Young-diagram inequalities for an SU(3) strip with four sites, three squares and three hexagons per cell

For each n ∈ ℤ, the sites aₙ, bₙ, cₙ and dₙ have three states (colours), P swaps two sites, and

H = Σₙ [2 [P(aₙ, bₙ) + P(cₙ, dₙ) + P(bₙ, cₙ) + P(cₙ, bₙ₊₁)] + P(aₙ, dₙ) + P(bₙ, aₙ₊₁) + P(dₙ, cₙ₊₁)].

Bound the ground-state energy per cell, e, in exact rationals.

Bounds and percentage ranges are rounded outwards (lower ends down, upper ends up), but values after ≈ are rounded to the nearest. The gap and percentages come from the printed bounds.

Averaged over n, let x = ⟨P(aₙ, bₙ) + P(cₙ, dₙ)⟩/2, y = ⟨P(aₙ, dₙ)⟩, z = ⟨P(bₙ, cₙ)⟩, u = ⟨P(bₙ, aₙ₊₁) + P(dₙ, cₙ₊₁)⟩/2 and v = ⟨P(cₙ, bₙ₊₁)⟩, so that e = 4x + y + 2z + 2u + 2v. A block here is two groups of sites, with one coupling inside each and one between them. The sum P(A) of all swaps in a group equals Σ(column − row) over the boxes of its Young diagram, which has at most three rows and is written by row lengths. The swaps across are P(A; B) = P(A ∪ B) − P(A) − P(B), and α⊗β → γ gives the diagrams of A, B and A ∪ B. A block's lowest level, averaged over its images under the lattice's symmetries, is a linear inequality on the means, and a linear program combines these.

Single bonds give x ≥ −1, y ≥ −1, z ≥ −1, u ≥ −1 and v ≥ −1, so e ≥ −4 − 1 − 2 − 2 − 2 = −11. Such blocks of three gain nothing in x, y, z, u and v alone.

Blocks of four sites:
- P(a₁, c₁; b₁, d₁) is least for [11]⊗[2] → [211], at −2 + 1 − 1 = −2, tied with [2]⊗[11] → [211] and [2]⊗[2] → [22], so 2x + y + z ≥ −2 (the last optimum had −4).
- P(b₁, b₂; c₁, a₂) is least for [11]⊗[2] → [211], at −2 + 1 − 1 = −2, tied with [2]⊗[11] → [211] and [2]⊗[2] → [22], so x + z + u + v ≥ −2 (was −4).
- P(c₁, a₂, a₃; b₂) is least for [21]⊗[1] → [211], at −2 − 0 = −2, so x + u + v ≥ −2 (was −3).
Then e = (2x + y + z) + (x + z + u + v) + (x + u + v) ≥ −2 − 2 − 2 = −6. An optimal point is x = −1/2, y = −1, z = 0, u = −1/2, v = −1. Such blocks of five or six gain nothing in x, y, z, u and v alone.

All two-group blocks of up to six among seven consecutive sites (ordered a₁, b₁, c₁, d₁, a₂, …), with 15 unknowns, stay at −6.

From above, take products of antisymmetrized blocks. A swap is −1 inside one, and between blocks its mean is the chance of equal colours. Periods of 1, 2 and 3 cells were searched.
- Single sites, repeated every cell: give colour 1 to a₁, c₁ and colour 2 to b₁, d₁. Then x = 0, y = 0, z = 0, u = 0 and v = 0, so e ≤ 0.
- Pairs, repeated every three cells: antisymmetrize a₁b₁ in colours {1, 2}, c₁d₁ in colours {1, 3}, a₂b₂ in colours {2, 3}, c₂d₂ in colours {1, 2}, a₃b₃ in colours {1, 3} and c₃d₃ in colours {2, 3}. Then x = −1, y = 1/4, z = 1/4, u = 1/4 and v = 1/4, so e ≤ −9/4 = −2.25.
- Up to three sites, repeated every three cells: antisymmetrize a₁b₁d₁ in a singlet, c₁a₂b₂ in a singlet, c₂d₂b₃ in a singlet and a₃c₃d₃ in a singlet. Then x = (−4×1 + 2×1/3)/6 = −5/9, y = (−2×1 + 1/3)/3 = −5/9, z = 1/3, u = 1/3 and v = (−2×1 + 1/3)/3 = −5/9, so e ≤ −23/9 ≈ −2.5556.

Numerically, weighted clusters of 9 sites certify e ≥ −4.931 (0.6 s for the best cluster tried), and a matrix-product state of bond dimension 32 certifies e ≤ −4.189 (5 s). The gap between the rational bounds −6 and −23/9 is 3.44, about 44% of the best upper bound's depth below the infinite-temperature energy of 11/3. By the numerical bounds, the rational lower bound's own error is 31 to 53% of that gap.

The matrix-product state has x = −0.8027, y = −0.1107, z = 0.0634, u = 0.0260 and v = −0.5233 (uncertified). Its excess over −6, which includes its own error, is the sum of each inequality's slack times its multiplier:

inequality | slack | multiplier | product
2x + y + z ≥ −2 | 0.3473 | 1 | 0.3473
x + z + u + v ≥ −2 | 0.7634 | 1 | 0.7634
x + u + v ≥ −2 | 0.7000 | 1 | 0.7000

These products, from the rounded means, add up to 1.8107.

With coupling J on the x, z and v bonds, e = 2Jx + y + Jz + 2u + Jv. Other blocks then matter too:
- P(a₁, c₁, c₂; d₁) is least for [21]⊗[1] → [211], at −2 − 0 = −2, so x + y + u ≥ −2.
- P(b₁, d₁, b₂; c₁) is least for [21]⊗[1] → [211], at −2 − 0 = −2, so x + z + v ≥ −2.

J | optimal x, y, z, u, v | e ≥
0 to 1 | 0, −1, −1, −1, 0 | −3 − J
1 to 2 | −1/2, −1, 0, −1/2, −1 | −2 − 2J
2 to 4 | −1, 0, 0, 0, −1 | −3J